Frustrating spins 1/2 on a 12-site fragment of the triangular lattice

All 12 sites have spin s = 1/2. H = Σ J Sᵢ·Sⱼ over 19 bonds:
J = 2 on 1–4, 3–4, 4–5, 8–9, 9–10, 9–11
J = 1 on 1–2, 2–5, 3–6, 4–7, 6–7, 6–8, 7–9, 10–12, 11–12
J = x on 1–5, 3–7, 7–8, 10–11
As x rises from 0, bound the first point x* at which the ground state's total spin changes.

Bounds are rounded outwards (lower ones down, upper ones up), and the intercepts and slopes of the states' lines are rounded up. Percentages come from the printed bounds.

Write H = A + xB. For x ≤ 0, Lieb–Mattis applies to the sublattices {1,3,5,7,8,10,11} and {2,4,6,9,12}, of spins 7×1/2 = 7/2 and 5×1/2 = 5/2, so S = 1. Let E be the lowest energy with S = 1, and F that of the other 6 sectors. Certified diagonalization (<0.1 s) gives, at x = 0:
S | multiplets | energy ≥ | slope ⟨B⟩ ≤
0 | 132 | −7.861 | 0.726
1 | 297 | −8.286 | 0.967
2 | 275 | −7.085 | 0.974
3 | 154 | −5.767 | 0.977
4 | 54 | −3.923 | 0.963
The 2 sectors left out have energy ≥ 0.579.

Split B into solvable pieces, with S(…) summing spins:
  S₇·S(3,8) ≥ −(1/2)×(1 + 1) = −1
  S₁·S₅ ≥ −(1/2)×(1/2 + 1) = −0.75; likewise S₁₀·S₁₁
So B ≥ −1 − 2×0.75 = −2.5. By Weyl, F ≥ −7.861 − 2.5x while E's state at x = 0 gives E ≤ −8.285 + 0.967x, so x* ≥ 0.424/3.467 ≥ 0.122.

E and F are concave, so they lie above their chords and below their states' lines ⟨A⟩ + x⟨B⟩. The spin holds while one of E's lines is under F's chords, and has changed once one of F's lines is under E's chords. A coarse scan first finds the spin changed at x = 1, so start there.
x = 1: E ≥ −7.329 with line −8.269 + 0.942x, and F ≥ −7.539 (S = 0) with line −7.084 − 0.454x.
  −8.269 + 0.942x minus F's chord is −0.408 at 0 and 0.212 at 1, so x* ≥ 1×0.408/0.62 ≥ 0.65.
  −7.084 − 0.454x minus E's chord is 1.202 at 0 and −0.209 at 1, so x* ≤ 1×1.202/1.411 ≤ 0.852.
x = 0.8: E ≥ −7.518 with line −8.278 + 0.951x, and F ≥ −7.449 (S = 0) with line −7.09 − 0.447x.
  [0, 0.8] is safe: at worst, at 0.8, −7.517 < −7.449.
  −8.278 + 0.951x minus F's chord is −0.0682 at 0.8 and 0.212 at 1, so x* ≥ 0.8 + 0.2×0.0682/0.2802 ≥ 0.8486.
  −7.09 − 0.447x minus E's chord is 0.0704 at 0.8 and −0.208 at 1, so x* ≤ 0.8 + 0.2×0.0704/0.2784 ≤ 0.8506.

So 0.8486 ≤ x* ≤ 0.8506. The width is 0.24% of the lower end, and Weyl's bound reached 14% of that end. To first order in x, S = 0 would cross at (−7.861 + 8.286)/(0.967 − 0.726) ≈ 1.76. Classical spins start to cant near 1.00. Further diagonalization finds a ground state with S = 0 at x = 0.853, 1, 1.5 and 2; S = 0, 1 or 2 (tied to rounding) at x = 3, 5 and 10.